Kambe's coupling scheme for a Heisenberg magnet on a graph of seven sites and twelve bonds

Site i has spin sᵢ and spin vector Sᵢ (ħ = 1). Find the lowest eigenvalue E₀, and the fields h at which the magnetization jumps when −hΣᵢ Sᵢᶻ is added, for
  (a) H = S₁·S₆ + S₁·S₇ + 2S₂·S₃ + S₂·S₆ + S₂·S₇ + S₃·S₆ + S₃·S₇ + S₄·S₆ + S₄·S₇ + S₅·S₆ + S₅·S₇ − S₆·S₇, with all spins 1
  (b) H = 2S₁·S₆ + 2S₁·S₇ + 5S₂·S₃ + 2S₂·S₆ + 2S₂·S₇ + 2S₃·S₆ + 2S₃·S₇ + 2S₄·S₆ + 2S₄·S₇ + 2S₅·S₆ + 2S₅·S₇ + 2S₆·S₇, with all spins 1
  (c) H = S₁·S₆ + S₁·S₇ + 6S₂·S₃ + S₂·S₆ + S₂·S₇ + S₃·S₆ + S₃·S₇ + S₄·S₆ + S₄·S₇ + S₅·S₆ + S₅·S₇ − S₆·S₇, with all spins 1/2

(a) Let A = S₂ + S₃, B = S₁ + A, C = B + S₄, D = C + S₅, F = S₆ + S₇, S = D + F. Then
  H = 2S₂·S₃ − S₆·S₇ + D·F = A² − (1/2)D² − F² + (1/2)S² − 2.
These squares commute, a group of spin p has the square p(p + 1), and only the triangle rule ties their spins. For each spin of each group, keep the least sum of the terms within it, with the spins of its two parts that reach it:
  For A, spin 0 gives 0; 1 gives 2; 2 gives 6
  For B, spin 0 from (1, 1) gives 2; 1 from (1, 0) gives 0; 2 from (1, 1) gives 2; 3 from (1, 2) gives 6
  For C, spin 0 from (1, 1) gives 0; 1 from (1, 1) gives 0; 2 from (1, 1) gives 0; 3 from (2, 1) gives 2; 4 from (3, 1) gives 6
  For D, spin 0 from (1, 1) gives 0; 1 from (0, 1) gives −1; 2 from (1, 1) gives −3; 3 from (2, 1) gives −6; 4 from (3, 1) gives 2 − 10 = −8; 5 from (4, 1) gives 6 − 15 = −9
  For F, spin 0 gives 0; 1 gives −2; 2 gives −6
  For S, spin 0 from (2, 2) gives −3 − 6 = −9; 1 from (3, 2) gives −6 − 6 + 1 = −11; 2 from (4, 2) gives −8 − 6 + 3 = −11; 3 from (5, 2) gives −9 − 6 + 6 = −9; 4 from (5, 2) gives −9 − 6 + 10 = −5; 5 from (5, 2) gives −9 − 6 + 15 = 0; 6 from (5, 2) gives −9 − 6 + 21 = 6; 7 from (5, 2) gives −9 − 6 + 28 = 13

So E₀ = −11 − 2 = −13, at total spin 1 or 2. Minimizing each square separately would give −23, 77% too low. The slopes of the lower convex hull of the last line are the fields: the magnetization jumps to 3 at h = 2, to 4 at h = 4, to 5 at h = 5, to 6 at h = 6 and to 7 at h = 7.

(b) With the same groups,
  H = 5S₂·S₃ + 2S₆·S₇ + 2D·F = (5/2)A² − D² + S² − 14.
The least partial sums are
  For A, spin 0 gives 0; 1 gives 5; 2 gives 15
  For B, spin 0 from (1, 1) gives 5; 1 from (1, 0) gives 0; 2 from (1, 1) gives 5; 3 from (1, 2) gives 15
  For C, spin 0 from (1, 1) gives 0; 1 from (1, 1) gives 0; 2 from (1, 1) gives 0; 3 from (2, 1) gives 5; 4 from (3, 1) gives 15
  For D, spin 0 from (1, 1) gives 0; 1 from (0, 1) gives −2; 2 from (1, 1) gives −6; 3 from (2, 1) gives −12; 4 from (3, 1) gives 5 − 20 = −15; 5 from (4, 1) gives 15 − 30 = −15
  For F, spin 0 gives 0; 1 gives 0; 2 gives 0
  For S, spin 0 from (2, 2) gives −6; 1 from (3, 2) gives −12 + 2 = −10; 2 from (4, 2) gives −15 + 6 = −9; 3 from (4, 1) gives −15 + 12 = −3; 4 from (4, 0) gives −15 + 20 = 5; 5 from (4, 1) gives −15 + 30 = 15; 6 from (4, 2) gives −15 + 42 = 27; 7 from (5, 2) gives −15 + 56 = 41

So E₀ = −10 − 14 = −24, at total spin 1. Minimizing each square separately would give −44, 83% too low. The magnetization jumps to 2 at h = 1, to 3 at h = 6, to 4 at h = 8, to 5 at h = 10, to 6 at h = 12 and to 7 at h = 14.

(c) With the same groups,
  H = 6S₂·S₃ − S₆·S₇ + D·F = 3A² − (1/2)D² − F² + (1/2)S² − 15/4.
The least partial sums are
  For A, spin 0 gives 0; 1 gives 6
  For B, spin 1/2 from (1/2, 0) gives 0; 3/2 from (1/2, 1) gives 6
  For C, spin 0 from (1/2, 1/2) gives 0; 1 from (1/2, 1/2) gives 0; 2 from (3/2, 1/2) gives 6
  For D, spin 1/2 from (0, 1/2) gives −3/8; 3/2 from (1, 1/2) gives −15/8; 5/2 from (2, 1/2) gives 6 − 35/8 = 13/8
  For F, spin 0 gives 0; 1 gives −2
  For S, spin 1/2 from (3/2, 1) gives −15/8 − 2 + 3/8 = −7/2; 3/2 from (3/2, 1) gives −15/8 − 2 + 15/8 = −2; 5/2 from (3/2, 1) gives −15/8 − 2 + 35/8 = 1/2; 7/2 from (5/2, 1) gives 13/8 − 2 + 63/8 = 15/2

So E₀ = −7/2 − 15/4 = −29/4, at total spin 1/2. Minimizing each square separately would give −39/4, 34% too low. The magnetization jumps to 3/2 at h = 3/2, to 5/2 at h = 5/2 and to 7/2 at h = 7.